Comparing ten minima of two electrons on four charges 2/3

Two electrons move in the continuum around fixed charges 2/3, 2/3, 2/3 and 2/3. In atomic units Ĥ has their kinetic energy and all Coulomb energies, including C/R among the centres. E(R) is the lowest level of the symmetry named:
(a) X(1), X(2), X(3) and X(4) form a regular tetrahedron of edge R: ¹T₂ of Td
(b) X(1), X(2), X(3) and X(4) form a regular tetrahedron of edge R: ³A₁ of Td
(c) X(1), X(2), X(3) and X(4) form a regular tetrahedron of edge R: ³T₂ of Td
(d) X(1), X(2), X(3) and X(4) go round a rhombus of side R, whose angle at X(1) is 60°: ¹B₃u of D2h, in the xy plane, with X(1) at (0.87, 0, 0)R and X(2) at (0, 0.50, 0)R
(e) X(1), X(2), X(3) and X(4) go round a rhombus of side R, whose angle at X(1) is 60°: ¹B₂u of D2h, in the xy plane, with X(1) at (0.87, 0, 0)R and X(2) at (0, 0.50, 0)R
(f) X(1), X(2), X(3) and X(4) go round a rhombus of side R, whose angle at X(1) is 60°: ¹B₁u of D2h, in the xy plane, with X(1) at (0.87, 0, 0)R and X(2) at (0, 0.50, 0)R
(g) X(1), X(2), X(3) and X(4) go round a rhombus of side R, whose angle at X(1) is 60°: ³Ag of D2h
(h) X(1), X(2), X(3) and X(4) go round a rhombus of side R, whose angle at X(1) is 60°: ³B₃u of D2h, in the xy plane, with X(1) at (0.87, 0, 0)R and X(2) at (0, 0.50, 0)R
(i) X(1), X(2), X(3) and X(4) go round a rhombus of side R, whose angle at X(1) is 60°: ³B₂u of D2h, in the xy plane, with X(1) at (0.87, 0, 0)R and X(2) at (0, 0.50, 0)R
(j) X(1), X(2), X(3) and X(4) go round a rhombus of side R, whose angle at X(1) is 60°: ³B₁u of D2h, in the xy plane, with X(1) at (0.87, 0, 0)R and X(2) at (0, 0.50, 0)R
How do their minima over R compare?

Bounds are rounded outwards (lower ones down, upper ones up). Differences between minima and their percentages come from the printed bounds.

At sizes chosen from an uncertified scan of each curve, correlated Gaussians give upper bounds. Lower bounds come from Bazley's projection of the repulsion, or from Temple's inequality weighted by the inverse kinetic energy, with Bazley's bound on the next level of the same symmetry. Near each minimum:

curve | C | enclosures of E at sizes R
(a) | 6·(4/9)/1 ≈ 2.667 | [−0.5026314, −0.5026049] at 5.02, [−0.5026608, −0.5026401] at 5.15, [−0.5026224, −0.5025993] at 5.24
(b) | 6·(4/9)/1 ≈ 2.667 | [−0.3910664, −0.3910056] at 3.39, [−0.3911616, −0.3911049] at 3.47, [−0.3910733, −0.3910119] at 3.55
(c) | 6·(4/9)/1 ≈ 2.667 | [−0.5707456, −0.5707349] at 3.605, [−0.5707703, −0.5707570] at 3.65, [−0.5707408, −0.5707307] at 3.685
(d) | 5·(4/9)/1 + (4/9)/1.732 ≈ 2.479 | [−0.53053866, −0.53053346] at 3.66, [−0.53055218, −0.53054617] at 3.7, [−0.53054087, −0.53053579] at 3.725
(e) | 5·(4/9)/1 + (4/9)/1.732 ≈ 2.479 | [−0.47036092, −0.47035604] at 7.26, [−0.47036821, −0.47036320] at 7.45, [−0.47036038, −0.47035518] at 7.52
(f) | 5·(4/9)/1 + (4/9)/1.732 ≈ 2.479 | [−0.398912, −0.398706] at 3.25, [−0.399555, −0.399254] at 3.43, [−0.398998, −0.398739] at 3.63
(g) | 5·(4/9)/1 + (4/9)/1.732 ≈ 2.479 | [−0.49950003, −0.49949057] at 5.345, [−0.49951049, −0.49950315] at 5.4, [−0.49949502, −0.49948893] at 5.45
(h) | 5·(4/9)/1 + (4/9)/1.732 ≈ 2.479 | [−0.63021074, −0.63020910] at 2.995, [−0.63021359, −0.63021183] at 3, [−0.63021000, −0.63020832] at 3.018
(i) | 5·(4/9)/1 + (4/9)/1.732 ≈ 2.479 | [−0.56802240, −0.56801893] at 3.65, [−0.56803007, −0.56802616] at 3.67, [−0.56802339, −0.56801996] at 3.695
(j) | 5·(4/9)/1 + (4/9)/1.732 ≈ 2.479 | [−0.431788, −0.431669] at 3.12, [−0.431976, −0.431869] at 3.21, [−0.4317507, −0.4316674] at 3.32

Scaling lengths by R turns R²Ĥ into a kinetic energy plus R times a fixed potential, so R²E is concave and lies above its chords. The chords through those sizes bound the minimum, and chords through further ones, which are not listed, show that E is higher in the rest of the range given. Where that range is open at one end or both, bounds without the electrons' repulsion cover what remains. A minimum over less than all R may be only local.

curve | sizes solved | range | R at the minimum | minimum | above (h)
(a) | 16 | R ≤ 25 | 5.02 to 5.24 | [−0.502730, −0.5026401] | [0.12748183, 0.1275775] (±0.038%)
(b) | 10 | R ≤ 15 | 3.39 to 3.55 | [−0.391179, −0.3911049] | [0.23903283, 0.2391127] (±0.017%)
(c) | 12 | R ≤ 19 | 3.605 to 3.685 | [−0.570782, −0.5707570] | [0.05942983, 0.0594606] (±0.026%)
(d) | 16 | all R | 3.66 to 3.725 | [−0.5305619, −0.53054617] | [0.09964993, 0.09967143] (±0.011%)
(e) | 23 | R ≤ 15 | 7.26 to 7.52 | [−0.4704432, −0.47036320] | [0.15976863, 0.15985440] (±0.027%)
(f) | 8 | R ≤ 12 | 3.25 to 3.63 | [−0.39966, −0.399254] | [0.23055183, 0.2309636] (±0.089%)
(g) | 14 | R ≤ 18 | 5.345 to 5.45 | [−0.4995189, −0.49950315] | [0.13069293, 0.13071445] (±0.0082%)
(h) | 13 | all R | 2.995 to 3.018 | [−0.6302176, −0.63021183] | —
(i) | 16 | all R | 3.65 to 3.695 | [−0.5680337, −0.56802616] | [0.06217813, 0.06219144] (±0.011%)
(j) | 9 | R ≤ 11 | 3.12 to 3.32 | [−0.43202, −0.431869] | [0.19819183, 0.1983486] (±0.040%)

The minima are ordered (h) < (c) < (i) < (d) < (a) < (g) < (e) < (j) < (f) < (b). At R = 3, (h) is at least 0.05942983 below each of the others anywhere in its range. Nothing is proved about other shapes.